Local energies of the spin-1 Heisenberg chain with a field along z

Each site n ∈ ℤ has a spin Sₙ of length 1 (ħ = 1), and

H = Σₙ [Sₙ·Sₙ₊₁ − Sᶻₙ].

Bound the ground-state energy per site, e, by Barta's inequality with Jastrow functions.

Bounds are rounded outwards (lower ones down, upper ones and ⟨H⟩ up), but a fraction's decimal after ≈ is rounded to the nearest. Gaps come from the printed bounds.

Turning S₁, S₃, … by π about z leaves no positive off-diagonal element. The ground state is then nonnegative, so for any ψ > 0, e is an average of the local energy Hψ/ψ per site over configurations, and at least its minimum. For spins of length s and z component m, put ψ = φ Π √binomial(2s, s + m). A step from m to m ± 1 then contributes s ∓ m in place of a square root. In patterns, +, 0 and − are m = 1, 0 and −1.

For φ = 1 the local energy is 0 on the repeated pattern +, −1 on 0, 2 on −, −1.5 on +0, −3 on +−, −2 on ++− and −2.25 on +0+−, and a search of all patterns finds nothing lower than −3.

For φ = Πₙ u^((Sᶻₙ)²), lowering Sᶻₙ and raising Sᶻₙ₊₁ multiplies φ by u^(−2Sᶻₙ + 2Sᶻₙ₊₁ + 2) (with the values before the move).

pattern | local energy | at u = 7/5
+ | 0 | 0.0000
0 | −u² | −1.9600
− | 2 | 2.0000
+0 | −1.5 | −1.5000
+− | −1 − 2u⁻² | −2.0204
+0+− | −1.25 − u⁻² | −1.7602

Each piece of the local energy depends on at most two consecutive spins, so a configuration is a path through overlapping words, and the lowest is a cycle. The table shows a few, including the lowest from a search of them all, the pattern +−, so e ≥ −99/49 ≈ −2.0204. In units of 1/1225, the pieces that depend on a word's last spin and on none later add up to 0 on ++, −1225 on +0, −1250 on +−, −2450 on 0+, −2401 on 00, 0 on 0−, −3700 on −+, −1225 on −0, 2450 on −−. With V equal to 0 on +, 0 on 0, −1225 on −, adding V(word without its first spin) − V(word without its last) brings each to −2475 or more.

For φ = Πₙ u^(SᶻₙSᶻₙ₊₁), lowering Sᶻₙ and raising Sᶻₙ₊₁ multiplies φ by u^(−Sᶻₙ₋₁ + Sᶻₙ − Sᶻₙ₊₁ + Sᶻₙ₊₂ − 1).

pattern | local energy | at u = 2/3
+ | 0 | 0.0000
0 | −u⁻¹ | −1.5000
− | 2 | 2.0000
+0 | −0.5 − u | −1.1667
+− | −1 − 2u³ | −1.5926
++0− | −1 − 0.25u⁻² | −1.5625
++−0+0− | −8/7 − (2/7)u⁻¹ | −1.5714

With words of four spins, the search finds no cycle below the pattern +−, so e ≥ −43/27 ≈ −1.5926.

A matrix-product state of bond dimension 32 gives e ≤ −1.453. Each row below optimizes one factor for every product of z components of its type, but for the conserved total, whose factor affects only ⟨H⟩ and is tuned for that. The factors printed above were simplified, so a row of the same type can do better. A gap is the distance to −1.453 as a fraction of |e| ≈ 1.453.

products | factors | e ≥ | gap | some lowest patterns | ⟨H⟩ in ψ | time without ⟨H⟩
one site | 1 | −2.00001 | 38% | 0, +− | −1.025 | 0.01 s
pairs, distance ≤ 1 | 2 | −1.575 | 8.4% | +−, +000, ++−0+0− | −1.367 | 0.02 s
pairs, distance ≤ 2 | 3 | −1.575 | 8.4% | +−, +000, ++0−++−0 | −1.368 | 0.01 s
pairs, distance ≤ 3 | 4 | −1.558 | 7.2% | +000, ++0−0, ++−+− | −1.388 | 0.05 s
pairs, distance ≤ 4 | 5 | −1.548 | 6.5% | +00000, ++0−+−0, ++−+−+− | not computed | 0.5 s
degree ≤ 4, distance ≤ 2 | 13 | −1.520 | 4.6% | +−, ++0−0, +000+− | −1.389 | 0.2 s
degree ≤ 4, distance ≤ 3 | 26 | −1.498 | 3.1% | +++−−, ++00−, ++0−0 | −1.410 | 0.8 s

So local energies and that state give −1.498 ≤ e ≤ −1.453. The lower bound comes from the optimized factors of the row “degree ≤ 4, distance ≤ 3”, by a separate certificate that is not printed. For comparison, locally translation-invariant density matrices on five spins give e ≥ −1.498 (0.3 s).